Diffusion coefficient of a generalized exclusion process with up to 3 particles a site

Each site of an infinite chain holds 0 to 3 particles. Strings of adjacent sites change at these rates:
10 ⇌ 01: 3 both ways
11 ⇌ 02: 2 both ways
12 ⇌ 03: 4 both ways
20 ⇌ 11: 2 both ways
21 ⇌ 12: 4 both ways
22 ⇌ 13: 1 both ways
30 ⇌ 21: 4 both ways
31 ⇌ 22: 1 both ways
32 ⇌ 23: 1 both ways
In equilibrium the sites are independent, and 0, 1, 2, 3 have probabilities 1/4, 1/4, 1/4, 1/4. Particles are conserved, so there is no gap: if nothing else is conserved, hydrodynamics predicts that a wave of small wave number k relaxes at the rate Dk². Bound the Green–Kubo coefficient D.

Bounds are rounded outwards (lower ones down, upper ones up). Percentages come from the printed bounds, and the one after “at least” is rounded down.

The density is 3/2, and the particle number's variance per site is χ = 5/4. By the Varadhan–Spohn formula, Dχ is the infimum of ΣPc(d + δG)². The sum is over the forward moves, of probability P, rate c and particle displacement d, and δG is the change in any weighted count G of local patterns. G = 0 gives Dχ ≤ (1/16)(3) + (1/16)(2) + (1/16)(4) + (1/16)(2) + (1/16)(4) + (1/16) + (1/16)(4) + (1/16) + (1/16) = 11/8, so D ≤ 11/10.

Upper bounds. Let N count a pattern, with * for any site. Scaling one count optimally removes b²/A, where b = ΣPc·d·δG and A = ΣPc·δG². For G = N(23) − N(32), the flux Pc splits by (d, δG) as (1, −1): 19/64, (1, 0): 27/32, (1, 1): 13/64, (1, 2): 1/32. The distinct gains from a pattern of up to 2 sites that contains no 0, alone or less its mirror image:
G | b | A | D ≤
N(12) | 1/64 | 95/128 | 1.100
N(23) | −1/64 | 19/64 | 1.100
N(12) − N(21) | 1/32 | 33/32 | 1.100
N(23) − N(32) | −1/32 | 5/8 | 1.099
Together, N(23) − N(32) and N(12) − N(21) have A = [[80,61], [61,132]]/128 and b = (−1/32, 1/32). The weights −A⁻¹b = (0.113, −0.0825) remove b·A⁻¹b, and give D ≤ 1.096.

Lower bounds. Take other reversible rates a, of either sign, on the same moves, such that forward minus backward rates in a window equal h(window less its last site) − h(window less its first). Then ΣPa·δG = 0 for every G, and Cauchy–Schwarz gives Dχ ≥ (ΣPad)²/Σ(Pa²/c).
With each rule padded to 2 sites, take a = 8 for 10→01, 7 for 11→02, 11 for 12→03, 7 for 20→11, 10 for 21→12, 3 for 22→13, 11 for 30→21, 3 for 31→22, 4 for 32→23. Then h = 8[1] + 7[2] + 11[3], where brackets test a pattern. So Dχ ≥ (4)²/(1139/96), and D ≥ 1.078.

Optimizing over all patterns, or all such rates, within a window:
sites | independent choices of a | D ≥ | D ≤ | seconds
2 | 3 | 1.079 | 1.0951 | <0.01
3 | 3 | 1.079 | 1.0943 | 0.05
4 | 24 | 1.0928 | 1.09421 | 1
5 | 78 | 1.09320 | – | 2

So 1.09320 ≤ D ≤ 1.09421, a width of 0.092% of the upper bound. The uncorrelated estimate G = 0 is too high by at least 0.52%. With the same rates at other densities (a on 4 sites, G on 3):
density | bound from G = 0 | D ≥ | D ≤
51/410 | 2.285 | 2.284 | 2.285
9/20 | 1.596 | 1.591 | 1.593
51/20 | 0.8836 | 0.8813 | 0.8815
1179/410 | 0.8747 | 0.8744 | 0.8745